The cost of spin 27/2 in Nd³³⁺

In atomic units and in the continuum, 27 electrons around a fixed charge 60 have H = Σ (pᵢ²/2 − 60/rᵢ) + Σ 1/rᵢⱼ, with 351 pairs. E is the lowest energy, and E′ the lowest with 27 spins up and 0 down (total spin 27/2). Bound Δ = E′ − E.

Final and intermediate bounds are rounded outwards (lower ones down, upper ones up), with their coefficients rounded in the safe direction. Percentages come from the printed numbers.

1. Bare shells. Each spin has n² places at −1800/n². Freely filled, the shells hold 2, 8, 17. At spin 27/2 they hold 1, 4, 9, 13 up. Without repulsion,
E ≥ −1800·(2 + 8/4 + 17/9) = −10600,
E′ ≥ −1800·(1 + 4/4 + 9/9 + 13/16) = −13725/2 ≥ −6863.

2. Screened shells. Let v = δ/(e^(δr) − 1). Lowering the centrifugal 1/r² to v² + δv makes −60v solvable (Eckart), with levels −(60/n − nδ/2)²/2 for all ℓ < n. Once n²δ ≥ 120 a level counts as 0, which is higher. The two fillings give at least
S = −(60 − δ/2)² − 4(30 − δ)² − (17/2)(20 − 3δ/2)² = −10600 + 810δ − 187δ²/8;
S′ = −(1/2)(60 − δ/2)² − 2(30 − δ)² − (9/2)(20 − 3δ/2)² − (13/2)(15 − 2δ)² = −13725/2 + 810δ − 153δ²/4.
A cloud with potential Q(1/r − v) turns p²/2 − 60/r into Q/60 of the screened operator plus 1 − Q/60 of the bare one, and each is filled separately.

3. Onsager's inequality. The kernel (1 − e^(−μr))/r < 1/r is positive definite, and completing its square about a potential u(r)/r with u(0) = 0 gives Σ 1/rᵢⱼ ≥ Σ u(rᵢ)/rᵢ − ½∫(u′² + u″²/μ²)dr − 27μ/2. For u = Q(1 − rv) the integral term is Q²(δ + δ³/(5μ²))(15 − π²)/36, and (15 − π²)/36 < 1/7. Here and below, the rows show each energy's best Q from a scan of integers, and one other.
Q = 27, μ = 1.5δ: E ≥ (9/20)S − (11/20)·10600 − (729/7 + 729/(35·1.5²) + 27·1.5/2)δ ≥ −10600 + 230.8δ − 10.52δ², at least −9335 for δ = 11.
Q = 31, μ = 1.6δ: E ≥ (31/60)S − (29/60)·10600 − (961/7 + 961/(35·1.6²) + 27·1.6/2)δ ≥ −10600 + 248.8δ − 12.08δ², at least −9320 for δ = 10.
Q = 27, μ = 1.5δ: E′ ≥ (9/20)S′ − (11/20)·6863 − (729/7 + 729/(35·1.5²) + 27·1.5/2)δ ≥ −6863 + 230.8δ − 17.22δ², at least −6090 for δ = 6.7.
Q = 31, μ = 1.6δ: E′ ≥ (31/60)S′ − (29/60)·6863 − (961/7 + 961/(35·1.6²) + 27·1.6/2)δ ≥ −6863 + 248.8δ − 19.77δ², at least −6081 for δ = 6.3.

4. Trial states. For this bound, take the fillings 1s² 2p⁶ 2s² 3d¹⁰ 3s² 3p⁵ and 1s¹ 2p³ 2s¹ 3d⁵ 3s¹ 3p³ 4f⁷ 4s¹ 4p³ 4d², which needn't be the atom's own. Average over determinants and drop exchange. By Newton's theorem each pair repels by at most ⟨1/r⟩ of its later member, so each subshell sees a point charge Z* and can be hydrogenic. Within a nodeless one there is a further factor 1 − C(4n, 2n)/16ⁿ, at most 5/8 for 1s, 0.73 for 2p, 0.78 for 3d and 0.81 for 4f. Some combination of hydrogenic 3d and 4d is orthogonal to the 3d already chosen, and serves as 4d with energy at most −Z*²/32; likewise for 2s, 3s, 3p, 4s and 4p.
1s²: Z* = 60 − 5/16 = 59.6875, energy −2·59.6875²/2 ≤ −3562
2p⁶: Z* = 60 − 2 − 2.5·0.73 = 56.175, energy −6·56.175²/8 ≤ −2366
2s²: Z* = 60 − 8 − 0.5 = 51.5, energy −2·51.5²/8 ≤ −663
3d¹⁰: Z* = 60 − 10 − 4.5·0.78 = 46.49, energy −10·46.49²/18 ≤ −1200
3s²: Z* = 60 − 20 − 0.5 = 39.5, energy −2·39.5²/18 ≤ −173
3p⁵: Z* = 60 − 22 − 2 = 36, energy −5·36²/18 = −360
The sum gives E ≤ −8324.
1s¹ (1↑, 0↓): Z* = 60, energy −60²/2 = −1800
2p³ (3↑, 0↓): Z* = 60 − 1 − 0.73 = 58.27, energy −3·58.27²/8 ≤ −1273
2s¹ (1↑, 0↓): Z* = 60 − 4 = 56, energy −56²/8 = −392
3d⁵ (5↑, 0↓): Z* = 60 − 5 − 2·0.78 = 53.44, energy −5·53.44²/18 ≤ −793
3s¹ (1↑, 0↓): Z* = 60 − 10 = 50, energy −50²/18 ≤ −138
3p³ (3↑, 0↓): Z* = 60 − 11 − 1 = 48, energy −3·48²/18 = −384
4f⁷ (7↑, 0↓): Z* = 60 − 14 − 3·0.81 = 43.57, energy −7·43.57²/32 ≤ −415
4s¹ (1↑, 0↓): Z* = 60 − 21 = 39, energy −39²/32 ≤ −47
4p³ (3↑, 0↓): Z* = 60 − 22 − 1 = 37, energy −3·37²/32 ≤ −128
4d² (2↑, 0↓): Z* = 60 − 25 − 0.5 = 34.5, energy −2·34.5²/32 ≤ −74
The sum gives E′ ≤ −5444.

Result: Δ ≥ 8324 − 6081 = 2243 and Δ ≤ 9320 − 5444 = 3876. So the ground state of Nd³³⁺ has spin at most 25/2. The bare shells already prove this, with Δ ≥ 1461. The interval from 2243 to 3876 is 43.7% as wide as the bare value of Δ, which step 1 puts at 10600 − 6863 = 3737. A numerical mean field gives −8652 and −5684, so Δ ≈ 2968 (uncertified).

Second case. The cost of spin 27/2 in Fl⁸⁷⁺. 27 electrons around a fixed charge 114 have H = Σ (pᵢ²/2 − 114/rᵢ) + Σ 1/rᵢⱼ, with 351 pairs.

1. Bare shells. Each spin has n² places at −6498/n². Freely filled, the shells hold 2, 8, 17. At spin 27/2 they hold 1, 4, 9, 13 up. Without repulsion,
E ≥ −6498·(2 + 8/4 + 17/9) = −38266,
E′ ≥ −6498·(1 + 4/4 + 9/9 + 13/16) = −198189/8 ≥ −24774.

2. Screened shells. The two fillings give at least
S = −(114 − δ/2)² − 4(57 − δ)² − (17/2)(38 − 3δ/2)² = −38266 + 1539δ − 187δ²/8;
S′ = −(1/2)(114 − δ/2)² − 2(57 − δ)² − (9/2)(38 − 3δ/2)² − (13/2)(57/2 − 2δ)² = −198189/8 + 1539δ − 153δ²/4.

3. Onsager's inequality. The kernel (1 − e^(−μr))/r < 1/r is positive definite, and completing its square about a potential u(r)/r with u(0) = 0 gives Σ 1/rᵢⱼ ≥ Σ u(rᵢ)/rᵢ − ½∫(u′² + u″²/μ²)dr − 27μ/2.
Q = 27, μ = 1.5δ: E ≥ (9/38)S − (29/38)·38266 − (729/7 + 729/(35·1.5²) + 27·1.5/2)δ ≥ −38266 + 230.8δ − 5.537δ², at least −35862 for δ = 21.
Q = 30, μ = 1.6δ: E ≥ (5/19)S − (14/19)·38266 − (900/7 + 900/(35·1.6²) + 27·1.6/2)δ ≥ −38266 + 244.7δ − 6.152δ², at least −35833 for δ = 20.
Q = 27, μ = 1.5δ: E′ ≥ (9/38)S′ − (29/38)·24774 − (729/7 + 729/(35·1.5²) + 27·1.5/2)δ ≥ −24774 + 230.8δ − 9.060δ², at least −23305 for δ = 13.
Q = 31, μ = 1.6δ: E′ ≥ (31/114)S′ − (83/114)·24774 − (961/7 + 961/(35·1.6²) + 27·1.6/2)δ ≥ −24774 + 248.8δ − 10.41δ², at least −23288 for δ = 12.

4. Trial states.
1s²: Z* = 114 − 5/16 = 113.6875, energy −2·113.6875²/2 ≤ −12924
2p⁶: Z* = 114 − 2 − 2.5·0.73 = 110.175, energy −6·110.175²/8 ≤ −9103
2s²: Z* = 114 − 8 − 0.5 = 105.5, energy −2·105.5²/8 ≤ −2782
3d¹⁰: Z* = 114 − 10 − 4.5·0.78 = 100.49, energy −10·100.49²/18 ≤ −5610
3s²: Z* = 114 − 20 − 0.5 = 93.5, energy −2·93.5²/18 ≤ −971
3p⁵: Z* = 114 − 22 − 2 = 90, energy −5·90²/18 = −2250
The sum gives E ≤ −33640.
1s¹ (1↑, 0↓): Z* = 114, energy −114²/2 = −6498
2p³ (3↑, 0↓): Z* = 114 − 1 − 0.73 = 112.27, energy −3·112.27²/8 ≤ −4726
2s¹ (1↑, 0↓): Z* = 114 − 4 = 110, energy −110²/8 ≤ −1512
3d⁵ (5↑, 0↓): Z* = 114 − 5 − 2·0.78 = 107.44, energy −5·107.44²/18 ≤ −3206
3s¹ (1↑, 0↓): Z* = 114 − 10 = 104, energy −104²/18 ≤ −600
3p³ (3↑, 0↓): Z* = 114 − 11 − 1 = 102, energy −3·102²/18 = −1734
4f⁷ (7↑, 0↓): Z* = 114 − 14 − 3·0.81 = 97.57, energy −7·97.57²/32 ≤ −2082
4s¹ (1↑, 0↓): Z* = 114 − 21 = 93, energy −93²/32 ≤ −270
4p³ (3↑, 0↓): Z* = 114 − 22 − 1 = 91, energy −3·91²/32 ≤ −776
4d² (2↑, 0↓): Z* = 114 − 25 − 0.5 = 88.5, energy −2·88.5²/32 ≤ −489
The sum gives E′ ≤ −21893.

Result: Δ ≥ 33640 − 23288 = 10352 and Δ ≤ 35833 − 21893 = 13940. So the ground state of Fl⁸⁷⁺ has spin at most 25/2. The bare shells already prove this, with Δ ≥ 8866. The interval from 10352 to 13940 is 26.6% as wide as the bare value of Δ, which step 1 puts at 38266 − 24774 = 13492. A numerical mean field gives −34394 and −22435, so Δ ≈ 11959 (uncertified).